Ground-state energy of a 6:1 mixture of vortices with Z = 1 and 3 in 2 dimensions

Classical vortices of the species P and Q, with charges Z = 1 and 3, fill a plane in the proportions 6:1. The pair energy is −Z_i Z_j ln r. A rigid background of charge density −1 neutralizes them, so a formula unit takes the area 9. Bound E₀, the infimum of the energy per formula unit P₆Q over all periodic arrangements, with any cell.

Bounds are rounded outwards (lower ones down, upper ones up). Gaps and other differences come from the printed bounds.

Spread each charge over a disc of radius a. That can only lower the repulsions, and the smeared system's field energy is nonnegative. Undoing the self-energy and the change in the background's attraction leaves (Z²/2)(ln a − 1/4) − πZa²/4 per particle (Onsager, Lieb and Narnhofer). With one radius for all, the best area is ΣZ²/ΣZ = 15/9, so a = 0.7284 and E₀ ≥ −8.003 (bounds use the unrounded a). It's better to let each cover just the background that it neutralizes, which gives Z²(½ ln a − 3/8):
species | a | bound per particle | number
P | 0.56419 | −0.6611825 | 6
Q | 0.97721 | −3.4787646 | 1
The sum is E₀ ≥ −7.44586.

Neutral crystals can coexist as thick slabs, and their energies add. The table gives Ewald energies per particle. It has the pure crystals and the best compounds tried (overall or for this composition), whose free parameters are tuned within a range.
formula | structure type | if unmixed | change | value, at most
P | triangular | – | – | −0.6605587
Q | triangular | – | – | −3.4731507
PQ | checkerboard | −2.0668547 | 0.0035 | −2.0633247
PQ₂ | double rows (b/a = 3.78) | −2.5356200 | 0.0037 | −2.5319360
P₂Q | double rows (b/a = 2.75) | −1.5980894 | −0.00034 | −1.5984320
P₄Q | squares in squares | −1.2230771 | 0.0028 | −1.2203009
P₆Q | triangles in triangles | −1.0623576 | 0.035 | −1.0274997
The lowest combination with the right composition is 4 P + P₂Q, with E ≤ −7.43753. Here P₂Q is c2mm with a = 1.907 and b/a = 2.75, P at (0, 0.289), Q at (0, 0). This state is 0.00833 above the better smearing bound. Overlaps account (from unrounded values) for 7.7% (P–P), 5.9% (P–Q) and 0.3% (Q–Q), and field energy for the rest.

More generally, replace each pair energy by a smooth h_ij(r) that is no larger. If the matrix of Fourier transforms ĥ_ij(k) is positive semidefinite, the sum of h over all pairs and self-pairs is a sum of squares over k, so keeping k = 0 alone gives E₀ ≥ [Σ n_i n_j ∫(h_ij − v_ij)/9 − Σ n_i h_ii(0)]/2, where n = 6, 1 and v_ij is the true pair energy. A semidefinite program takes h_ij as a Gaussian-smoothed pair energy plus a polynomial in r² times a Gaussian, and interval arithmetic verifies it. Its dual is the relaxed optimum, a set of neighbour shells (uncertified, and counted only above 0.02 neighbours) that no crystal need have. The uniform discs aren't among these functions, which is why a low degree can do worse. The table has the nearest shell of each kind of pair. Gaps are relative to ΣZ² = 15, the coupling of a formula unit.
method | P around P | Q around P | Q around Q | lower bound | gap | seconds (per Gaussian width)
one radius | – | – | – | −8.003 | 3.8% | –
own radii | – | – | – | −7.44586 | 0.056% | –
degree 3 | 7.39 at 1.13 | – | 11 at 2.02 | −7.5025 | 0.43% | 0.2
degree 7 | 4.48 at 1.07 | 1.22 at 1.49 | 1.18 at 1.91 | −7.44233 | 0.032% | 0.2
degree 15 | 4.19 at 1.07 | 1.41 at 1.48 | 0.076 at 1.89 | −7.43964 | 0.014% | 0.5
degree 25 | 4.2 at 1.07 | 1.4 at 1.48 | 0.12 at 1.89 | −7.43952 | 0.013% | 1.1
So −7.43952 ≤ E₀ ≤ −7.43753. For comparison, P has 6 P around P at 1.07; P₂Q has 2 P around P at 1.04, 2 Q around P at 1.46 and 2 Q around Q at 1.91.

Do the species mix? For one species with Z = 1 at density 1, the same method proves an energy ε of at least −0.6605588 per particle. By scaling, a fully separated state, whatever its crystals, has E ≥ Σ n Z²(ε + ¼ ln Z) ≥ −7.43651, and the pure crystals above give E ≤ −7.43650. The combination above is lower, so mixing saves between 0.00102 and 0.00302 per formula unit.